Choosing moments to bound the energy of the anion of acrylamide in the Hubbard model

The neutral parent is C₃H₅NO, with the SMILES C=CC(N)=O. Its five heavy atoms, numbered in that order, have one π orbital each, and the four bonds are 1–2–3–4 and 3–5. The Hamiltonian is H = −t Σ hᵢⱼ + Σ εᵢnᵢ + U Σ nᵢ↑nᵢ↓, where hᵢⱼ = Σσ (c†ᵢσ cⱼσ + h.c.) hops along a bond. Here t = 1 and U = 6, so energies are in units of t. The site energy εᵢ is −4.5 on nitrogen 4, −1 on oxygen 5, and 0 elsewhere.

E₀ is the lowest energy of this finite lattice model with seven π electrons. Which of 11 families of constraints raise a lower bound on it most cheaply?

Bounds are rounded outwards (lower ones down, upper ones up). Unless stated otherwise, gaps and percentages come from the printed numbers.

The Hückel levels are −4.735, −1.768, −1, 0.413 and 1.590, so seven free electrons leave an open shell, with one in the orbital at 0.413, at a total of −14.59. With the interaction, the best determinant found gives E₀ ≤ −0.452915, and a numerical eigenvector of spin 1/2 over 50 determinants gives E₀ ≤ −0.877265. Their difference, 0.424350, serves as the correlation energy.

A ground state chosen with total Sᶻ = ½ makes the matrix ⟨A†B⟩ positive semidefinite for A, B in any list of operators, and has ⟨A†(Σnᵢ − 7)⟩ = ⟨A†(Sᶻ − ½)⟩ = 0, so the least ⟨H⟩ under these conditions is a lower bound. The first list has 1, cᵢσ, nᵢ, nᵢ↑nᵢ↓, cᵢ↑cᵢ↓, the spins Sᵢ and their adjoints. Operators that lead to an impossible sector are set to annihilate the state. There are 145 unknown moments, and the bound is −2.590251. No state has the optimal moments found. They make atom 3 empty, single and double with probabilities p₀ = 0.000, p₁ = 1.000 and p₂ = 0.000, for which Cauchy–Schwarz limits √(⟨h₂₃⟩² + ⟨h₃₄⟩² + ⟨h₃₅⟩²) to √(8p₁)(√p₀ + √p₂) = 0.00, yet they have √(1.235² + 0.357² + 1.002²) = 1.63.

At atom 3 the equations of motion are
  [c₃↑, H] = −c₂↑ − c₄↑ − c₅↑ + 6n₃↓c₃↑,
  [n₃↓c₃↑, H] = 6n₃↓c₃↑ − (n₃↓c₂↑ − S⁻₃c₂↓ + c†₂↓c₃↑c₃↓) − (n₃↓c₄↑ − S⁻₃c₄↓ + c†₄↓c₃↑c₃↓) − (n₃↓c₅↑ − S⁻₃c₅↓ + c†₅↓c₃↑c₃↓).
They suggest some of these 11 candidates, each taken together with adjoints, spin-rotated images and i ↔ j:
- Hubbard operators: nᵢ↓cᵢ↑ on the 5 atoms
- bond hops: c†ᵢσ cⱼσ′ on the 4 bonds
- spin-dressed electrons: Sᶻᵢcⱼ↑ + S⁻ᵢcⱼ↓ on the 4 bonds
- charge-dressed electrons: nᵢcⱼ↑ on the 4 bonds
- pair-dressed holes: c†ⱼ↓cᵢ↑cᵢ↓ on the 4 bonds
- spin-3/2 operators: S⁺ᵢcⱼ↓ on the 4 bonds
- assisted hops: Σσ (nᵢ,−σ − ½)c†ᵢσ cⱼσ on the 4 bonds
- distant spin dressings: Sᶻᵢcₖ↑ + S⁻ᵢcₖ↓ on the 4 pairs i, k two bonds apart
- distant charge dressings: nᵢcₖ↑ on the 4 pairs i, k two bonds apart
- three-site operators: the spin-½ parts of c†cc, one factor per atom, on the 4 connected triples
- three-site density matrices: ρ ⪰ 0 on the 4 connected triples

Each round tries every candidate left. The table gives the share of the remaining gap that it closes, and in brackets the moments that it adds. Of those that close at least 2% and a third of the round's largest share, the best per added moment is kept. A row ends when its family is kept. We stop after five rounds. Figures for sets whose bounds aren't printed use unrounded values.

candidate | round 1 | round 2 | round 3 | round 4 | round 5
Hubbard operators | 76% (60)
bond hops | 87% (168) | 56% (152) | 19% (116) | 3% (104) | 11% (80)
spin-dressed electrons | 0.4% (124) | 82% (148)
charge-dressed electrons | 40% (112) | 67% (136) | 70% (184) | 80% (216)
pair-dressed holes | 58% (96) | 39% (128) | 29% (184) | 12% (208) | 66% (240)
spin-3/2 operators | 1% (164) | 41% (192) | 74% (172)
assisted hops | 68% (156) | 57% (128) | 19% (128) | 2% (112) | 1% (84)
distant spin dressings | <0.1% (117) | 28% (135) | 37% (227) | 40% (244) | 70% (273)
distant charge dressings | 4% (112) | 10% (124) | 23% (213) | 44% (248) | 71% (224)
three-site operators | 0% (459) | 19% (579) | 63% (736) | 77% (799) | 99% (755)
three-site density matrices | 99.7% (708) | 99% (660) | 94% (560) | 89% (484) | 88% (380)

round | added | moments | largest block | seconds for the kept set | E₀ ≥ | gap/correlation energy
1 | Hubbard operators | 205 | 14 | 0.07 | −1.293382 | 98%
2 | spin-dressed electrons | 353 | 18 | 0.2 | −0.953217 | 18%
3 | spin-3/2 operators | 525 | 26 | 0.6 | −0.896768 | 4.6%
4 | charge-dressed electrons | 741 | 34 | 1.5 | −0.881257 | 0.94%
5 | distant charge dressings | 965 | 40 | 2.8 | −0.878433 | 0.28%

The spin-dressed electrons work together with the Hubbard operators: they raise the bound by 0.006 in round 1, but by 0.340165 in round 2. Once the Hubbard operators are in, the gain from three-site density matrices falls from 1.707 to 0.410. Leaving one family out of the final set multiplies its gap by 280 (Hubbard operators), 16 (spin-dressed electrons), 7.3 (spin-3/2 operators), 9.4 (charge-dressed electrons) and 3.4 (distant charge dressings).

Here are some uncertified moments of the optima found, beside the trial state's. Spin correlations are left out where the energy needn't fix them yet.

moment | round 1 | round 2 | round 5 | trial state
⟨n₁⟩ | 1.162 | 1.112 | 1.102 | 1.101
⟨n₂⟩ | 1.229 | 1.192 | 1.179 | 1.179
⟨n₃⟩ | 1.210 | 1.209 | 1.206 | 1.206
⟨n₄⟩ | 1.964 | 1.966 | 1.967 | 1.967
⟨n₅⟩ | 1.435 | 1.520 | 1.545 | 1.546
⟨n₁↑n₁↓⟩ | 0.174 | 0.132 | 0.123 | 0.122
⟨n₂↑n₂↓⟩ | 0.251 | 0.231 | 0.221 | 0.221
⟨n₃↑n₃↓⟩ | 0.222 | 0.253 | 0.255 | 0.254
⟨n₄↑n₄↓⟩ | 0.964 | 0.966 | 0.967 | 0.967
⟨n₅↑n₅↓⟩ | 0.439 | 0.525 | 0.550 | 0.551
⟨h₁₂⟩ | 1.034 | 0.925 | 0.891 | 0.891
⟨h₂₃⟩ | 0.853 | 0.997 | 0.973 | 0.973
⟨h₃₄⟩ | 0.334 | 0.323 | 0.318 | 0.317
⟨h₃₅⟩ | 1.093 | 0.978 | 0.994 | 0.995
⟨S₁·S₂⟩ | – | −0.317 | −0.323 | −0.323
⟨S₂·S₃⟩ | – | −0.249 | −0.255 | −0.256
⟨S₃·S₄⟩ | – | −0.005 | −0.006 | −0.006
⟨S₃·S₅⟩ | – | −0.133 | −0.136 | −0.136

With the multipliers checked in interval arithmetic, the families kept give −0.878433 ≤ E₀ ≤ −0.877265.